Certifying the spin gap of a C₁₂H₁₂ non-Kekulé diradical with one square in the extended Hubbard model

The molecule is C₁₂H₁₂, with the SMILES [CH2]C=C1C(=C)C(=C([CH2])C=C)C1=C. Its 12 carbons, numbered in that order, have one π orbital each, and the 12 bonds are 1–2–3–4–5, 6–7–8, 9–10, 11–12, 3–11, 4–6, 6–11 and 7–9. The Hamiltonian is H = −t Σ hᵢⱼ + U Σ nᵢ↑nᵢ↓ + V Σ (nᵢ − 1)(nⱼ − 1), where hᵢⱼ = Σσ (c†ᵢσ cⱼσ + h.c.) hops along a bond. Here t = 1, U = 3 and V = 0.5 on the bonds, so energies are in units of t.

For 12 π electrons in this finite lattice model, E(S) is the lowest energy with total spin S. Which spin lies lowest, and by how much?

Bounds are rounded outwards (lower ones down, upper ones up). Gaps and ratios come from the rounded numbers.

The Hückel levels are ±2.481, ±1.732, ±1.170, ±1, ±0.689 and 0 (twice), so 12 free electrons leave an open shell, with two in the two orbitals at 0. That level is spanned by |1⟩ − |3⟩ + |6⟩ − |8⟩ and |1⟩ − |3⟩ + |5⟩ + |12⟩. Atoms 1, 3, 5, 6, 8, 9 and 12 form one sublattice, against five in the other, so Ovchinnikov's rule suggests S = 1. The table has the first four of the seven possible spins.

S | multiplets | free electrons | E(S) ≤ (Lanczos vector)
0 | 226,512 | −14.14 | −8.234
1 | 382,239 | −14.14 | −8.471
2 | 196,625 | −12.77 | −7.674
3 | 44,044 | −10.77 | −6.466

The trial states suggest Δ = E(0) − E(1) ≈ 0.237, but a positive lower bound on Δ needs a lower bound on E(0) above −8.471. We minimize ⟨H⟩ over moments for which ⟨A†B⟩ is a positive semidefinite matrix, and verify the dual solution in interval arithmetic. The sector enters as ⟨A†Z⟩ = 0 for Z = Σnᵢ − 12 and the total Sᶻ − S and S⁺, which annihilate a multiplet's top state. Moments are averaged over particle–hole conjugation and the symmetry (4↔11, 5↔12). Rung 0 draws A and B from 1, cᵢσ, nᵢ, nᵢ↑nᵢ↓, cᵢ↑cᵢ↓ and the spins Sᵢ, and each later rung adds a family, all together with adjoints, spin-rotated images and i ↔ j.

rung | added | moments | seconds | E(0) ≥ | E(1) ≥ | Δ ≥ | Δ ≤
0 | – | 227 and 402 | 0.4 | −14.145 | −14.145 | −5.674 | 5.911
1 | nᵢ↓cᵢ↑ on the 12 atoms | 296 and 544 | 0.5 | −10.178 | −9.933 | −1.707 | 1.699
2 | c†ᵢσ cⱼσ′ and cᵢσ cⱼσ′ on the 12 bonds | 587 and 1247 | 2.8 | −9.368 | −9.090 | −0.897 | 0.856
3 | Sᶻᵢcⱼ↑ + S⁻ᵢcⱼ↓ on the 12 bonds | 802 and 1680 | 4.9 | −8.868 | −8.801 | −0.397 | 0.567
4 | nᵢcⱼ↑ on the 12 bonds | 1135 and 2359 | 14 | −8.769 | −8.688 | −0.298 | 0.454
5 | c†ⱼ↓cᵢ↑cᵢ↓ on the 12 bonds | 1586 and 3271 | 27 | −8.718 | −8.634 | −0.247 | 0.400

No rung proves Δ > 0: the last leaves 0.484 between the bounds on E(0), which is 2.0 times the expected gap. The differences of each rung's two lower bounds, −0.245, −0.278, −0.067, −0.081 and −0.084 from rung 1 on, are only estimates, and rungs 1, 2, 3, 4 and 5 have the sign opposite to the trial states'.

Fixing Sᶻ = 0 alone could never prove this order, since the triplet has such a component too. At rung 3 the bound with no condition on the spin is −8.916, against −8.868 for S = 0.

Some uncertified moments at rung 5, beside the symmetry-averaged trial states', are:

moment | S = 0, optimum | S = 0, trial | S = 1, optimum | S = 1, trial
⟨Sᶻ₁⟩ | 0.000 | 0.000 | 0.205 | 0.219
⟨Sᶻ₂⟩ | 0.000 | 0.000 | −0.065 | −0.092
⟨Sᶻ₃⟩ | 0.000 | 0.000 | 0.196 | 0.236
⟨Sᶻ₄⟩ | 0.000 | 0.000 | −0.068 | −0.098
⟨Sᶻ₅⟩ | 0.000 | 0.000 | 0.213 | 0.236
⟨Sᶻ₆⟩ | 0.000 | 0.000 | 0.189 | 0.236
⟨Sᶻ₇⟩ | 0.000 | 0.000 | −0.048 | −0.080
⟨Sᶻ₈⟩ | 0.000 | 0.000 | 0.216 | 0.221
⟨h₁₂⟩ | 1.335 | 1.210 | 1.356 | 1.403
⟨h₂₃⟩ | 1.052 | 1.149 | 1.012 | 0.973
⟨h₃₄⟩ | 0.780 | 0.636 | 0.767 | 0.745
⟨h₄₅⟩ | 1.303 | 1.508 | 1.299 | 1.339
⟨h₄₆⟩ | 0.781 | 0.624 | 0.782 | 0.757
⟨h₆₇⟩ | 1.004 | 1.143 | 0.960 | 0.919
⟨h₇₈⟩ | 1.230 | 1.037 | 1.225 | 1.303
⟨h₇₉⟩ | 0.746 | 0.728 | 0.766 | 0.704
electrons per orbital at −1.000 | 1.832 | 1.857 | 1.819 | 1.834
electrons per orbital at −0.689 | 1.796 | 1.743 | 1.746 | 1.790
electrons per orbital at 0.000 | 1.000 | 1.000 | 1.000 | 1.000
electrons per orbital at 0.689 | 0.204 | 0.257 | 0.254 | 0.210

For other values of V the first rungs give these lower bounds on Δ.

V | E(1) ≤ | E(0) ≤ | difference | rung 1 | rung 2 | rung 3 | rung 4
0 | −7.816 | −7.579 | 0.237 | −0.960 | −0.891 | −0.296 | −0.267
0.375 | −8.297 | −8.060 | 0.237 | −1.498 | −0.888 | −0.367 | −0.280
0.75 | −8.843 | −8.609 | 0.234 | −2.176 | −0.932 | −0.471 | −0.342
1.5 | −10.236 | −10.041 | 0.195 | −4.461 | −1.310 | −1.162 | −0.688
3 | −18.436 | −18.439 | −0.003 | −6.811 | −2.162 | −2.162 | −1.687